Sharing out the kinetic energy in H₁₄¹³⁺ as a 7-pointed star

Nuclei 1–7 (charge 1) are at height z = 0, 0.575 from the z axis, at azimuths 0°, 360/7°, …, 2160/7°; nuclei 8–14 (charge 1) are at height z = 0, 0.825 from the z axis, at azimuths 180/7°, 540/7°, …, 2340/7°. They are held fixed. An electron in ℝ³, at distances r₁, …, r₁₄ from them, has H = −½Δ − 1/r₁ − … − 1/r₁₄ in atomic units. How well do fragments of fewer than 14 nuclei bound its ground energy E from below?

Bounds are rounded outwards (lower ones down, upper ones up). Gaps, and the percentages of them closed, come from the printed bounds.

The point group D₇h makes the sites within {1–7} and {8–14} equivalent. The distances are
site | to 1–7 | to 8–14
1 | 0.499 (×2), 0.899 (×2), 1.12 (×2) | 0.396 (×2), 0.895 (×2), 1.27 (×2), 1.4
8 | 0.396 (×2), 0.895 (×2), 1.27 (×2), 1.4 | 0.716 (×2), 1.29 (×2), 1.61 (×2)

If H is an average of Hamiltonians with charges on fewer sites, E is at least the average of their ground energies, since H's ground state is a trial state for each of these fragments. If each fragment's weight is shared among its images under D₇h, it's enough to match the total charges 7 on {1–7} and 7 on {8–14}. Single atoms do best with charge 14 each and the weights 1/2 and 1/2, which gives E ≥ −98. For more sites, a search with linear programs picks weights, and charges in steps of 1. Beyond pairs it skips some sets of sites, favouring the most spread out. Pairs are certified in spheroidal coordinates, larger fragments by Birman–Schwinger.

With nearest-neighbour pairs:
−½Δ − 7/r₁ − 7/r₈ (sites 0.396 apart) ≥ −46.39, weight 1
Its images average to H, so E ≥ −46.39.

With all pairs:
−½Δ − 7/r₁ − 7/r₁₁ (sites 1.4 apart) ≥ −29.54, weight 1
Its images average to H, so E ≥ −29.54.

With triples:
−½Δ − 5/r₁ − 5/r₃ − 5/r₁₂ (sites 0.899, 1.27, 1.27 apart) ≥ −23.06, weight 7/15
−½Δ − 4/r₁ − 4/r₁₀ − 4/r₁₂ (sites 1.27, 1.27, 1.29 apart) ≥ −15.14, weight 1/3
−½Δ − 5/r₁ − 5/r₁₀ − 5/r₁₂ ≥ −20.98, weight 1/5
The charges add up: (7/15)(10) + (1/3)(4) + (1/5)(5) = 7 on {1–7}; (7/15)(5) + (1/3)(8) + (1/5)(10) = 7 on {8–14}. So E ≥ −(7/15)(23.06) − (1/3)(15.14) − (1/5)(20.98) ≥ −20.01.

With quadruples:
−½Δ − 3/r₁ − 3/r₃ − 3/r₁₁ − 3/r₁₃ (sites 0.899, 1.4, 0.895, 0.895, 1.4, 1.29 apart) ≥ −14.71, weight 1/2
−½Δ − 4/r₁ − 4/r₃ − 4/r₁₁ − 4/r₁₃ ≥ −21.29, weight 1/2
The charges add up: (1/2)(6) + (1/2)(8) = 7 on {1–7}; (1/2)(6) + (1/2)(8) = 7 on {8–14}. So E ≥ −(1/2)(14.71) − (1/2)(21.29) ≥ −18.00.

All 14 nuclei together, with 18 Sturmian shells each, give −16.8774 ≤ E ≤ −16.8753 in 3.4 s. Gaps are measured from −16.8753.
fragments | site sets tried | lower | gap/(−E) | previous gap closed | added time
atoms | 2 | −98 | 481% | – | –
nearest-neighbour pairs | 1 | −46.39 | 175% | 64% | 60 ms
all pairs | 10 | −29.54 | 75% | 57% | 0.6 s
triples | 7 | −20.01 | 19% | 75% | 14 s
quadruples | 8 | −18.00 | 6.7% | 64% | 25 s

By weight, the chosen pairs are 1.40 apart, against 0.974 over all 91 pairs. Searching again without one pair and its equivalents takes −29.54 to −29.88 for {1,11}. The pair bound lets each fragment choose its own state, with these uncertified moments:
state | ⟨−½Δ⟩ | ⟨1/r⟩ at 1–7 | ⟨1/r⟩ at 8–14
{1,11}, charges 7, 7 | 24.3 | 3.85 | 3.85
all 14 | 3.3 | 1.62 | 1.26
On average they pay 24.3 of kinetic energy for 53.8 of attraction, where the real state pays 3.3 for 20.2.